Local energies for the Bose–Hubbard model on two squares that share a corner

The bonds ⟨ij⟩ are 1–2, 1–3, 2–4, 3–4, 4–5, 4–6, 5–7, 6–7. N bosons have H = −Σ t(bᵢ†bⱼ + bⱼ†bᵢ) + Σ U nᵢ(nᵢ − 1)/2. Enclose the lowest eigenvalue E₀ for
  (a) N = 2; t = 2 on 1–2, 1–3, 5–7, 6–7 and 1 elsewhere; U = 1 on site 4 and 12 elsewhere
  (b) N = 2; t = 1 on 1–2, 1–3, 5–7, 6–7 and 2 elsewhere; U = 8

Bounds are rounded outwards (lower ones down, upper ones up). Percentages come from the rounded numbers as printed.

(a) Use the symmetric wavefunction ψ of the N positions, labelled by the sites' occupations. A hop from a site with n bosons then carries a factor n. No off-diagonal element is positive, so by Perron–Frobenius some ground state is nonnegative and has every symmetry. Up to the site permutations (1 7)(2 5 3 6) and (2 3), the amplitudes (with their weights) are ψ₁ on 2000000 (2), ψ₂ on 1100000 (8), ψ₃ on 1001000 (4), ψ₄ on 1000100 (8), ψ₅ on 1000001 (2), ψ₆ on 0200000 (4), ψ₇ on 0110000 (4), ψ₈ on 0101000 (8), ψ₉ on 0100100 (8), ψ₁₀ on 0002000 (1). The weight w counts the configurations that share an amplitude, times N!/Π nᵢ!. H is symmetric for the squared norm Σ wψ², and ⟨H⟩ = Σ wψ(Hψ)/Σ wψ². On the amplitudes, H acts as
  (Hψ)₁ = 12ψ₁ − 8ψ₂
  (Hψ)₂ = −2ψ₁ − ψ₃ − 2ψ₆ − 2ψ₇
  (Hψ)₃ = −2ψ₂ − 2ψ₄ − 4ψ₈
  (Hψ)₄ = −ψ₃ − 2ψ₅ − 4ψ₉
  (Hψ)₅ = −8ψ₄
  (Hψ)₆ = −4ψ₂ + 12ψ₆ − 2ψ₈
  (Hψ)₇ = −4ψ₂ − 2ψ₈
  (Hψ)₈ = −2ψ₃ − ψ₆ − ψ₇ − 2ψ₉ − ψ₁₀
  (Hψ)₉ = −4ψ₄ − 2ψ₈
  (Hψ)₁₀ = −8ψ₈ + ψ₁₀
The row sums are 4, −7, −8, −7, −8, 6, −6, −7, −6, −7, so E₀ ≥ −8 (Gershgorin).

For any positive ψ, the lowest level is a weighted average of the entry-by-entry ratios Hψ/ψ, as the overlap of ψ with that nonnegative ground state shows. So the least ratio is a lower bound (Barta), while ⟨H⟩ is an upper bound. ψ = (2, 3, 5, 5, 6, 2, 3, 4, 4, 4) gives Hψ = (0, −19, −32, −33, −40, 4, −20, −27, −28, −28), with ratios of about 0, −6.33, −6.4, −6.6, −6.67, 2, −6.67, −6.75, −7, −7. The least gives E₀ ≥ −7, and ⟨H⟩ = (−456 − 640 − 1320 − 480 + 32 − 240 − 864 − 896 − 112)/(8 + 72 + 100 + 200 + 72 + 16 + 36 + 128 + 128 + 16) = −622/97 ≤ −6.4123.

ψ = (3, 6, 13, 15, 18, 3, 7, 11, 13, 12) gives Hψ = (−12, −39, −86, −101, −120, −10, −46, −74, −82, −76), with ratios of about −4, −6.5, −6.62, −6.73, −6.67, −3.33, −6.57, −6.73, −6.31, −6.33. The least gives E₀ ≥ −101/15 ≥ −6.7334, and ⟨H⟩ = (−72 − 1872 − 4472 − 12120 − 4320 − 120 − 1288 − 6512 − 8528 − 912)/(18 + 288 + 676 + 1800 + 648 + 36 + 196 + 968 + 1352 + 144) ≤ −6.5648.

Hence −6.7334 ≤ E₀ ≤ −6.5648, a gap of 2.6% of the trial energy's depth below the best unsymmetrized configuration (at 0). Numerically (uncertified) E₀ ≈ −6.5741, so the lower bound has 94% of the slack.

(b) Now
  (Hψ)₁ = 8ψ₁ − 4ψ₂
  (Hψ)₂ = −ψ₁ − 2ψ₃ − ψ₆ − ψ₇
  (Hψ)₃ = −4ψ₂ − 4ψ₄ − 2ψ₈
  (Hψ)₄ = −2ψ₃ − ψ₅ − 2ψ₉
  (Hψ)₅ = −4ψ₄
  (Hψ)₆ = −2ψ₂ + 8ψ₆ − 4ψ₈
  (Hψ)₇ = −2ψ₂ − 4ψ₈
  (Hψ)₈ = −ψ₃ − 2ψ₆ − 2ψ₇ − 4ψ₉ − 2ψ₁₀
  (Hψ)₉ = −2ψ₄ − 4ψ₈
  (Hψ)₁₀ = −16ψ₈ + 8ψ₁₀
The row sums are 4, −5, −10, −5, −4, 2, −6, −11, −6, −8, so E₀ ≥ −11.

ψ = (1, 2, 3, 2, 1, 1, 2, 3, 2, 3) gives Hψ = (0, −10, −22, −11, −8, −8, −16, −23, −16, −24), with ratios of about 0, −5, −7.33, −5.5, −8, −8, −8, −7.67, −8, −8. The least gives E₀ ≥ −8, and ⟨H⟩ = (−160 − 264 − 176 − 16 − 32 − 128 − 552 − 256 − 72)/(2 + 32 + 36 + 32 + 2 + 4 + 16 + 72 + 32 + 9) = −552/79 ≤ −6.9873.

ψ = (2, 6, 12, 7, 4, 6, 12, 18, 12, 19) gives Hψ = (−8, −44, −88, −52, −28, −36, −84, −134, −86, −136), with ratios of about −4, −7.33, −7.33, −7.43, −7, −6, −7, −7.44, −7.17, −7.16. The least gives E₀ ≥ −67/9 ≥ −7.4445, and ⟨H⟩ = (−32 − 2112 − 4224 − 2912 − 224 − 864 − 4032 − 19296 − 8256 − 2584)/(8 + 288 + 576 + 392 + 32 + 144 + 576 + 2592 + 1152 + 361) ≤ −7.2759.

Hence −7.4445 ≤ E₀ ≤ −7.2759, a gap of 2.3% of the trial energy's depth below the best unsymmetrized configuration (at 0). Numerically E₀ ≈ −7.2812, so the lower bound has 97% of the slack.